Gap of a valence-bond solid of spin 2

An infinite chain of sites A of spin 2 has H = Σhᵢ, with h = P(3) + 10P(4) on each bond, where P(J) projects two neighbours on total spin J. Bound the bulk gap Δ.

All bounds are rounded outwards (lower ones down, upper ones up). The percentage width comes from the printed bounds, as do the percentages after “at least”, which are rounded down.

The ground state Ω has n = 2 spin-½ singlets on AA, which caps J at 2, and is unique by the AKLT argument. With x = Sᵢ·Sᵢ₊₁:
AA: J = 0, 1, 2, 3, 4 has x = −6, −5, −3, 0, 4, so h = (3x + 28)(x + 6)(x + 5)(x + 3)/2520

Upper bounds. The single mode ΣuᵢSᵢᶻΩ is orthogonal to Ω. Sᵢᶻ raises a bond's total spin J by at most 1, so the bond costs K|uᵢ − uᵢ₊₁|², with K the product of the top J's probability, the mean squared matrix element and the first penalty. Correlations are ⟨SᵢᶻSⱼᶻ⟩ = (Sᵢ+1)(Sⱼ+1)/3 times −n/(n+2) for each bond between.
bond | J: probability | squared element | K | −n/(n+2)
AA | 0: 1/5, 1: 9/20, 2: 7/20 | 2 → 3: 4/5 | 7/25 | −1/2
For uᵢ = (−1)ⁱ a cell has energy 28/25 and squared norm 8, so Δ ≤ 7/50. Optimizing a plane wave that alters Ω's matrix-product tensors on 1, 2, 3, 4 sites (6, 28, 122, 552 parameters, 3 s) gives Δ ≤ 7/50, 0.1130, 0.1121, 0.1119 at a phase per cell of π. On 3 sites, waves with Sᶻ = 0, 1, 2 give 0.1121, 0.1121, 0.287.

On three sites the penalized spins of the two bonds overlap by 6j symbols. The lowest sectors of h₁ + h₂ with several states in which both bonds can be penalized:
sites | total spin | bond spins | overlaps | least nonzero level
AAA | 1 | 3 × 3 | [[1/5]] | 4/5
AAA | 2 | 3,4 × 3,4 | [[1/2,3√7/70], [3√7/70,1/70]] | (70E² − 725E + 336)(70E² − 815E + 1056) = 0, E = 0.4863
AAA | 3 | 3,4 × 3,4 | [[7/10,√21/14], [√21/14,1/14]] | (70E² − 671E + 120)(70E² − 869E + 1200) = 0, E = 0.1823
AAA | 4 | 3,4 × 3,4 | [[1/2,√77/14], [√77/14,3/14]] | 8/7
AAA | 5 | 3,4 × 3,4 | [[−1/2,√3/2], [√3/2,1/2]] | 13/2
Over all sectors, listed or not, the nonzero levels are at least 0.1823 on AAA. As H² ≥ Σ(hᵢ + hᵢ₊₁)² − Σhᵢ², and h² is at most its largest weight times h, H² ≥ γH holds with γ = 0.1823 + 0.1823 − 10, which is not positive.

Lower bounds. Let εₘ be the least nonzero level of m consecutive terms with open ends. Terms more than 1 apart commute, so their products are ≥ 0, and ‖h‖ ≤ 10. Squaring the block and adding its translates, as Knabe did, then gives Δ ≥ (mεₘ − 10)/(m − 1), which no length below makes positive. More flexibly, a semidefinite program makes Σᵢⱼhᵢhⱼ/(m − |i − j|) − γΣhᵢ/m + Y⊗1 − 1⊗Y ≥ 0 on the block, where Y acts on the excited states of m − 1 terms, within each total spin. Over all translates Y cancels and only distant products are missing, so H² ≥ γH and Δ ≥ γ.
m | largest matrix | εₘ ≥ | its total spin | unknowns in Y | γ | seconds
2 | 5 | 0.1823 | 3 | 2 | fails (≈ −0.85) | 0.01
3 | 17 | 0.1698 | 2 | 33 | fails (≈ −0.032) | 0.04
4 | 70 | 0.1460 | 3 | 552 | 0.1045 | 0.5
5 | 295 | 0.1464 | 2 | – | not run | 0.1

What mattered at m = 4. Each version of that inequality is limited by a worst block state (uncertified), whose products at distance 0, 1, … add up to about the best γ, in units of its energy. With Y = 0 it has 17, 33, 33, 17% of its energy on successive terms, whereas Y forces equal shares.
version | % of its energy in the leading parts of h | products by distance | γ
Y = 0 | P(3): 98, P(4): 2 | 1.141, −1.415, 0.158, 0.0003 | none
no products beyond distance 1 | P(3): 98, P(4): 2 | 1.191, −1.397 | none
full | P(3): 99, P(4): 1 | 1.104, −1.162, 0.160, 0.002 | 0.1045

So 0.1045 ≤ Δ ≤ 0.1119, a width of 6.6% of the upper bound. The bound from the best explicit u above is too high by at least 25%. The level ε₅ exceeds Δ by at least 30%.